Anticommuting sets for eight Majorana fermions with eleven couplings

The γᵢ are Hermitian, with γᵢγⱼ + γⱼγᵢ = 2δᵢⱼ, and act on 16 states, of both fermion parities. A string is a Hermitian product such as iγ₁γ₂, and squares to 1. Enclose the lowest eigenvalue E₀ of
  (a) H = 3iγ₁γ₂ + 2iγ₁γ₃ − 3iγ₂γ₆ + 3iγ₃γ₆ − 3γ₁γ₂γ₃γ₈ + γ₁γ₂γ₅γ₈ + γ₁γ₄γ₇γ₈ − 2γ₂γ₃γ₅γ₇ + 3γ₂γ₃γ₇γ₈ − γ₃γ₅γ₆γ₈ + 2γ₄γ₆γ₇γ₈
  (b) H = 2iγ₁γ₂ + 2iγ₁γ₃ − 2iγ₂γ₆ + 4iγ₃γ₆ + 2γ₁γ₂γ₃γ₈ − 2γ₁γ₂γ₅γ₈ + 2γ₁γ₄γ₇γ₈ + 4γ₂γ₃γ₅γ₇ + 4γ₂γ₃γ₇γ₈ + γ₃γ₅γ₆γ₈ + 4γ₄γ₆γ₇γ₈

Bounds are rounded outwards (lower ones down, upper ones up). Percentages come from the rounded numbers as printed.

(a) Giving each term its own lowest eigenvalue, E₀ ≥ −24. These terms anticommute:
  iγ₁γ₂ with iγ₁γ₃, iγ₂γ₆, γ₁γ₄γ₇γ₈, γ₂γ₃γ₅γ₇, γ₂γ₃γ₇γ₈
  iγ₁γ₃ with iγ₃γ₆, γ₁γ₂γ₅γ₈, γ₁γ₄γ₇γ₈, γ₂γ₃γ₅γ₇, γ₂γ₃γ₇γ₈, γ₃γ₅γ₆γ₈
  iγ₂γ₆ with iγ₃γ₆, γ₁γ₂γ₃γ₈, γ₁γ₂γ₅γ₈, γ₂γ₃γ₅γ₇, γ₂γ₃γ₇γ₈, γ₃γ₅γ₆γ₈, γ₄γ₆γ₇γ₈
  iγ₃γ₆ with γ₁γ₂γ₃γ₈, γ₂γ₃γ₅γ₇, γ₂γ₃γ₇γ₈, γ₄γ₆γ₇γ₈
  γ₁γ₂γ₃γ₈ with γ₁γ₂γ₅γ₈, γ₂γ₃γ₇γ₈, γ₄γ₆γ₇γ₈
  γ₁γ₂γ₅γ₈ with γ₄γ₆γ₇γ₈
  γ₁γ₄γ₇γ₈ with γ₂γ₃γ₅γ₇, γ₃γ₅γ₆γ₈, γ₄γ₆γ₇γ₈
  γ₂γ₃γ₅γ₇ with γ₂γ₃γ₇γ₈, γ₄γ₆γ₇γ₈
A sum Σ aP of mutually anticommuting strings squares to Σ a², so it is at least −√(Σ a²). Splitting the terms into such groups,
  3iγ₁γ₂ + 2iγ₁γ₃ − 2γ₂γ₃γ₅γ₇ + 3γ₂γ₃γ₇γ₈ ≥ −√(9 + 4 + 4 + 9) = −√26
  −3iγ₂γ₆ + 3iγ₃γ₆ − 3γ₁γ₂γ₃γ₈ + 2γ₄γ₆γ₇γ₈ ≥ −√(9 + 9 + 9 + 4) = −√31
  −γ₃γ₅γ₆γ₈ + γ₁γ₄γ₇γ₈ ≥ −√(1 + 1) = −√2
  γ₁γ₂γ₅γ₈ ≥ −1
and E₀ ≥ −1 − √2 − √26 − √31 ≥ −13.0810.

Putting a = ⟨P⟩ gives Σ⟨P⟩² ≤ 1 on any such set. These inequalities can be added with weights, even where the sets overlap. The weighted sets
  7 × {iγ₁γ₂, iγ₁γ₃, γ₂γ₃γ₅γ₇, γ₂γ₃γ₇γ₈}
  2 × {iγ₁γ₂, iγ₂γ₆, γ₂γ₃γ₅γ₇, γ₂γ₃γ₇γ₈}
  6 × {iγ₂γ₆, iγ₃γ₆, γ₁γ₂γ₃γ₈, γ₂γ₃γ₇γ₈}
  2 × {iγ₁γ₂, iγ₁γ₃, γ₁γ₄γ₇γ₈, γ₂γ₃γ₅γ₇}
  3 × {iγ₁γ₃, γ₁γ₄γ₇γ₈, γ₃γ₅γ₆γ₈}
  6 × {iγ₂γ₆, iγ₃γ₆, γ₁γ₂γ₃γ₈, γ₄γ₆γ₇γ₈}
  4 × {iγ₂γ₆, γ₁γ₂γ₃γ₈, γ₁γ₂γ₅γ₈, γ₄γ₆γ₇γ₈}
add up to 11⟨iγ₁γ₂⟩² + 12⟨iγ₁γ₃⟩² + 18⟨iγ₂γ₆⟩² + 12⟨iγ₃γ₆⟩² + 16⟨γ₁γ₂γ₃γ₈⟩² + 4⟨γ₁γ₂γ₅γ₈⟩² + 5⟨γ₁γ₄γ₇γ₈⟩² + 11⟨γ₂γ₃γ₅γ₇⟩² + 15⟨γ₂γ₃γ₇γ₈⟩² + 3⟨γ₃γ₅γ₆γ₈⟩² + 10⟨γ₄γ₆γ₇γ₈⟩² ≤ 30. By Cauchy–Schwarz, with each squared coupling divided by its coefficient in that sum,
  ⟨H⟩² ≤ 30·(9/11 + 4/12 + 9/18 + 9/12 + 9/16 + 1/4 + 1/5 + 4/11 + 9/15 + 1/3 + 4/10) = 13493/88,
so E₀ ≥ −12.3827.

For an upper bound, start from the uniform mixture with iγ₁γ₂ = iγ₅γ₆ = −1, iγ₃γ₈ = 1. With c = cos θ and s = sin θ, U = exp(iθG/2) has U†PU = cP + i·sPG if P anticommutes with G. Apply U in turn for
  G = iγ₃γ₅, c₁ = 3/5, s₁ = −4/5
  G = iγ₂γ₃, c₂ = 15/17, s₂ = 8/17
  G = γ₁γ₃γ₇γ₈, c₃ = 12/13, s₃ = −5/13
  G = γ₁γ₃γ₅γ₇, c₄ = 12/13, s₄ = 5/13
Only products of the fixed strings have nonzero means in the starting state, so ⟨iγ₁γ₂⟩ = −c₂c₃c₄ = −2160/2873, ⟨iγ₁γ₃⟩ = −s₂ = −8/17, ⟨iγ₂γ₆⟩ = −s₁s₂ = 32/85, ⟨iγ₃γ₆⟩ = s₁c₂c₃c₄ = −1728/2873, ⟨γ₁γ₂γ₃γ₈⟩ = c₁c₃ = 36/65, ⟨γ₁γ₂γ₅γ₈⟩ = s₁c₂ = −12/17, ⟨γ₁γ₄γ₇γ₈⟩ = ⟨γ₄γ₆γ₇γ₈⟩ = 0, ⟨γ₂γ₃γ₅γ₇⟩ = c₂c₃s₄ = 900/2873, ⟨γ₂γ₃γ₇γ₈⟩ = c₂s₃ = −75/221, ⟨γ₃γ₅γ₆γ₈⟩ = c₂ = 15/17. This gives ⟨H⟩ = 3·(−2160/2873) + 2·(−8/17) − 3·(32/85) + 3·(−1728/2873) − 3·(36/65) − 12/17 − 2·(900/2873) + 3·(−75/221) − 15/17 = −9316/845 ≤ −11.0248.

Hence −12.3827 ≤ E₀ ≤ −11.0248, a gap of 12% of the trial energy's depth below the spectrum's mean (at 0). Numerically (uncertified) E₀ ≈ −11.7474, so the upper bound has 53% of the slack. In the numerical ground state the sets have Σ⟨P⟩² ≈ 0.94, 0.94, 0.89, 0.83, 0.99, 0.89, 0.98. Equality in the bound would need, among other things, ⟨γ₁γ₄γ₇γ₈⟩ ≈ −0.48, ⟨γ₂γ₃γ₇γ₈⟩ ≈ −0.48 and ⟨γ₂γ₃γ₅γ₇⟩ ≈ 0.44, where that state has −0.22, −0.40 and 0.33.

(b) Term by term, E₀ ≥ −29. Grouping the terms,
  2iγ₁γ₂ + 2γ₁γ₄γ₇γ₈ ≥ −√(4 + 4) = −2√2
  2iγ₁γ₃ + 4iγ₃γ₆ + 4γ₂γ₃γ₅γ₇ + 4γ₂γ₃γ₇γ₈ ≥ −√(4 + 16 + 16 + 16) = −2√13
  −2iγ₂γ₆ + 2γ₁γ₂γ₃γ₈ − 2γ₁γ₂γ₅γ₈ + 4γ₄γ₆γ₇γ₈ ≥ −√(4 + 4 + 4 + 16) = −2√7
  γ₃γ₅γ₆γ₈ ≥ −1
and E₀ ≥ −1 − 2√2 − 2√7 − 2√13 ≥ −16.3311.

The weighted sets
  1 × {iγ₁γ₂, iγ₁γ₃, γ₂γ₃γ₅γ₇, γ₂γ₃γ₇γ₈}
  2 × {iγ₁γ₂, iγ₂γ₆, γ₂γ₃γ₅γ₇, γ₂γ₃γ₇γ₈}
  6 × {iγ₁γ₃, iγ₃γ₆, γ₂γ₃γ₅γ₇, γ₂γ₃γ₇γ₈}
  2 × {iγ₁γ₂, iγ₁γ₃, γ₁γ₄γ₇γ₈, γ₂γ₃γ₅γ₇}
  2 × {iγ₁γ₃, γ₁γ₄γ₇γ₈, γ₃γ₅γ₆γ₈}
  2 × {iγ₂γ₆, iγ₃γ₆, γ₂γ₃γ₅γ₇, γ₄γ₆γ₇γ₈}
  2 × {iγ₂γ₆, iγ₃γ₆, γ₁γ₂γ₃γ₈, γ₄γ₆γ₇γ₈}
  5 × {iγ₂γ₆, γ₁γ₂γ₃γ₈, γ₁γ₂γ₅γ₈, γ₄γ₆γ₇γ₈}
add up to 5⟨iγ₁γ₂⟩² + 11⟨iγ₁γ₃⟩² + 11⟨iγ₂γ₆⟩² + 10⟨iγ₃γ₆⟩² + 7⟨γ₁γ₂γ₃γ₈⟩² + 5⟨γ₁γ₂γ₅γ₈⟩² + 4⟨γ₁γ₄γ₇γ₈⟩² + 13⟨γ₂γ₃γ₅γ₇⟩² + 9⟨γ₂γ₃γ₇γ₈⟩² + 2⟨γ₃γ₅γ₆γ₈⟩² + 9⟨γ₄γ₆γ₇γ₈⟩² ≤ 22. By Cauchy–Schwarz,
  ⟨H⟩² ≤ 22·(4/5 + 4/11 + 4/11 + 16/10 + 4/7 + 4/5 + 4/4 + 16/13 + 16/9 + 1/2 + 16/9) = 971623/4095,
so E₀ ≥ −15.4036.

For an upper bound, start from the uniform mixture with iγ₁γ₂ = iγ₃γ₆ = −1, iγ₅γ₈ = 1. Apply U in turn for
  G = γ₃γ₄γ₇γ₈, c₁ = 4/5, s₁ = 3/5
  G = γ₁γ₃γ₇γ₈, c₂ = 4/5, s₂ = −3/5
  G = iγ₁γ₆, c₃ = 12/13, s₃ = 5/13
  G = γ₁γ₃γ₅γ₇, c₄ = 15/17, s₄ = −8/17
Then ⟨iγ₁γ₂⟩ = −c₂c₃c₄ = −144/221, ⟨iγ₁γ₃⟩ = −c₁c₂s₃ = −16/65, ⟨iγ₂γ₆⟩ = c₂s₃ = 4/13, ⟨iγ₃γ₆⟩ = −c₁c₂c₃c₄ = −576/1105, ⟨γ₁γ₂γ₃γ₈⟩ = 0, ⟨γ₁γ₂γ₅γ₈⟩ = c₁c₃ = 48/65, ⟨γ₁γ₄γ₇γ₈⟩ = −s₁s₃ = −3/13, ⟨γ₂γ₃γ₅γ₇⟩ = c₂c₃s₄ = −384/1105, ⟨γ₂γ₃γ₇γ₈⟩ = s₂ = −3/5, ⟨γ₃γ₅γ₆γ₈⟩ = −c₃ = −12/13, ⟨γ₄γ₆γ₇γ₈⟩ = −s₁c₃c₄ = −108/221. This gives ⟨H⟩ = 2·(−144/221) + 2·(−16/65) − 2·(4/13) + 4·(−576/1105) − 2·(48/65) + 2·(−3/13) + 4·(−384/1105) + 4·(−3/5) − 12/13 + 4·(−108/221) ≤ −13.1022.

Hence −15.4036 ≤ E₀ ≤ −13.1022, a gap of 18% of the trial energy's depth below the spectrum's mean (at 0). Numerically E₀ ≈ −14.0631, so the lower bound has 58% of the slack. In the ground state the sets have Σ⟨P⟩² ≈ 0.90, 0.93, 0.85, 0.67, 0.97, 0.82, 0.77, 0.94. Equality in the bound would need, among other things, ⟨γ₁γ₄γ₇γ₈⟩ ≈ −0.71, ⟨γ₄γ₆γ₇γ₈⟩ ≈ −0.63 and ⟨iγ₃γ₆⟩ ≈ −0.57, where that state has −0.34, −0.53 and −0.51.